Boundary terms in a cluster bound for the two-orbital Kanamori model on the rectangular lattice at n = 2

Spin-½ electrons move on an infinite two-dimensional lattice. Each site i also has a second orbital, labelled i′. The bond vectors, in the lattice basis, are of two types:
  α (chains): (1,0), with t = 1, t′ = 0.5
  β (between chains): (0,1), with t = 0.7, t′ = 0.35
Each site has four bonds.

  H = Σ_bonds [−t T_ij − t′ T_i′j′] + Σ_sites [(U/2) q_i² + (U₂/2) q_i′² + U′ q_i q_i′ − J_H(2 S_i·S_i′ + (1/2) q_i q_i′ − P_ii′)],

with T_ij = Σ_σ (c†_iσ c_jσ + h.c.), q_i = n_i − 1, S_i the spin at i and P_ij = c†_i↑ c†_i↓ c_j↓ c_j↑ + h.c. Here U = 6, U₂ = 6, U′ = 3 and J_H = 1.5. There are n = 2 electrons per site, and e is the ground-state energy per site.

Take the cluster 00 01 10, with sites numbered 1 to 3 in that order. Sites are named by position, so 10 is the site at (1,0). Which equalities between the means of equivalent operators raise its lower bound on e most, starting from equal weights?

Bounds are rounded outwards (lower ones down, upper ones up). Gaps and percentages come from the printed numbers.

Averaging a ground state over the lattice's symmetries keeps its energy and gives equivalent terms equal means. So if a cluster operator h has the same total coefficient, for each type of term, as one cell of H, then e = ⟨h⟩, which is at least the lowest level λ of h over all sectors of particle number and Sᶻ. Particle–hole symmetry makes a chemical potential unnecessary. A cluster's means refer to the lowest state of h, or to a mixture if there are several. The cluster has the bonds α 13, β 12. Equal weights give
  h = −T_13 − 0.5 T_1′3′ − 0.7 T_12 − 0.35 T_1′2′ + (q_1² + q_1′² + q_2² + q_2′² + q_3² + q_3′²) + 0.75(q_1 q_1′ + q_2 q_2′ + q_3 q_3′) − (S_1·S_1′ + S_2·S_2′ + S_3·S_3′) + 0.5(P_11′ + P_22′ + P_33′),
and e ≥ −2.3958. The largest sector has 400 states. Some of the means that should agree are (uncertified)
  q_1² 0.286, q_2² 0.094, q_3² 0.235;
  q_1′² 0.155, q_2′² 0.040, q_3′² 0.127;
  q_1 q_1′ −0.023, q_2 q_2′ −0.003, q_3 q_3′ −0.020;
  S_1·S_1′ 0.119, S_2·S_2′ 0.213, S_3·S_3′ 0.142.

Upper bounds come from trial states. Uncorrelated sites, filled at random so as to minimize just the on-site terms, have energy −0.75. A Hartree–Fock state in a doubled cell (local spins up to 0.49 per orbital, hardly any net spin) gives e ≤ −1.2215. Separate strips holding 3/4 of the bonds, in matrix-product states of bond dimension 120, give e ≤ −1.1929. A gap is the distance from a lower bound to −1.2215, relative to the energy −0.75 + 1.2215 = 0.4715 gained over the uncorrelated sites.

If operators F and G are equivalent in the lattice, a multiple of F − G may be added to h, and the best one forces ⟨F⟩ = ⟨G⟩. We write X_ij = Σ_σ (c†_iσ c_jσ + h.c.)(n_i,−σ − ½). For the five types of operator whose means disagree most, among simple ones on up to three orbitals, imposing just the most violated relation gives
  q_1² − q_2², with mean 0.192: e ≥ −2.2378;
  q_1′² − q_2′², with mean 0.115: e ≥ −2.3148;
  X_23 − X_32, with mean 0.104: e ≥ −2.3548;
  q_1² T_1′2′ − q_2² T_1′2′, with mean 0.097: e ≥ −2.3682;
  S_2·S_2′ − S_1·S_1′, with mean 0.094: e ≥ −2.3092.
Each step below makes such trials and keeps the best, reoptimizing all coefficients. An arrow is a translation, and ~ another symmetry.
step | F | G | their sites | ⟨F⟩, ⟨G⟩ before | both after | lower bound | its rise as a share of the starting gap
1 | q_1² | q_2² | 00 → 01 | 0.286, 0.094 | 0.233 | −2.2378 | 13%
2 | P_33′ | P_22′ | 10 → 01 | −0.009, −0.094 | −0.010 | −2.2222 | 1.3%
3 | S_2·S_2′ | S_1·S_1′ | 01 → 00 | 0.177, 0.127 | 0.144 | −2.1822 | 3.4%
4 | q_1′² T_12 | q_2′² T_12 | 00 01 ~ 01 00 | 0.150, 0.055 | 0.111 | −2.1481 | 2.9%
5 | q_1² | q_3² | 00 → 10 | 0.224, 0.172 | 0.212 | −2.1339 | 1.2%
6 | q_1 q_1′ | q_2 q_2′ | 00 → 01 | −0.013, −0.063 | −0.016 | −2.1238 | 0.9%
7 | q_1′² | q_2′² | 00 → 01 | 0.122, 0.081 | 0.110 | −2.1036 | 1.7%
8 | X_23 | X_32 | 01 10 ~ 10 01 | 0.122, 0.032 | 0.079 | −2.0967 | 0.6%
9 | S_1·S_2′ | S_1′·S_2 | 00 01 ~ 00 01 | −0.120, −0.219 | −0.169 | −2.0895 | 0.6%

At step 5 the largest mismatch, 0.082 between S_1·S_2′ and S_1′·S_2, would have gained 0.0044, against 0.0142 for the one kept. Steps 4, 8 and 9 bring in operators that h did not contain. Rounded to three decimals, the final certificate adds to h
  0.954(q_1² − q_2²) + 0.437(P_33′ − P_22′) + 1.162(S_2·S_2′ − S_1·S_1′) + 0.116(q_1′² T_12 − q_2′² T_12) + 0.674(q_1² − q_3²) + 0.812(q_1 q_1′ − q_2 q_2′) + 0.92(q_1′² − q_2′²) + 0.207(X_23 − X_32) + 0.146(S_1·S_2′ − S_1′·S_2).
With 0, 1, 2, … electrons the lowest levels are about 8.25, 3.67, 0.79, −0.89, −2.089, −2.089, −2.090, −2.089, −2.089, −0.89, 0.79, 3.67, 8.25. The proved minimum gives e ≥ −2.0899. A separate certificate, not shown, has less rounded coefficients, and its own minimum over all particle numbers gives −2.0895.

Optimizing the weights of H's terms imposes 10 relations and gives −2.0864. Whole families (on any orbitals, primed or not), with Y_ij = Σ_σ (c†_iσ c_jσ + h.c.)(n_i,−σ − n_j,−σ)², S_ij = ½ c†_i σ c_j + h.c. (σ being the Pauli matrices) and R_kij = c†_k↑ c†_k↓ (c_i↓ c_j↑ + c_j↓ c_i↑) + h.c., add to that:
family | more relations | lower bound | share of that gap closed
+ X_ij | 8 | −2.0706 | 1.8%
+ q_k² S_i·S_j | 18 | −2.0740 | 1.4%
+ S_k·S_ij | 10 | −2.0751 | 1.3%
+ S_i·S_j | 3 | −2.0831 | 0.4%
+ q_k² T_ij | 8 | −2.0857 | 0.1%
+ the families on up to two orbitals together | 26 | −2.0670 | 2.2%
+ the families on up to three orbitals together | 82 | −2.0588 | 3.2%
The single families' largest mismatches at the optimized weights are X_23 0.132 against X_32 0.021; q_2² S_1·S_2′ 0.0001 against q_1² S_1′·S_2 −0.019; S_3′·S_23 −0.026 against S_2′·S_23 −0.097; S_1·S_2′ −0.116 against S_1′·S_2 −0.172; q_1² T_1′2′ 0.146 against q_2² T_1′2′ 0.135.
The families q_k T_ij, q_i² q_j², R_kij, q_i q_j, P_ij, T_ij and Y_ij, with 35 relations in all, gain next to nothing alone and have no row. The last row took 12 s from a warm start, and the nine chosen relations reach 91% of its gain over their starting point.

The gap 0.8373 of the best bound splits among the terms of H by the difference of their uncertified means:
term | coefficient per site | mean in the bound | in the best trial state | part of the gap
q_i² | 3 | 0.2143 | 0.0874 | −0.381
q_i′² | 3 | 0.1015 | 0.0260 | −0.227
q_i q_i′ | 2.25 | −0.0151 | 0.0000 | 0.034
S_i·S_i′ | −3 | 0.1560 | 0.2211 | −0.195
P_ii′ | 1.5 | −0.0096 | 0.0000 | 0.014
T_ij on α bonds | −1 | 1.1430 | 0.4795 | 0.664
T_i′j′ on α bonds | −0.5 | 0.8128 | 0.2633 | 0.275
T_ij on β bonds | −0.7 | 0.9891 | 0.3196 | 0.469
T_i′j′ on β bonds | −0.35 | 0.7088 | 0.1818 | 0.184

Result: −2.0588 ≤ e ≤ −1.2215, a gap of 178%. The lower bound comes from adding the families on up to three orbitals together, by a separate certificate that is not shown.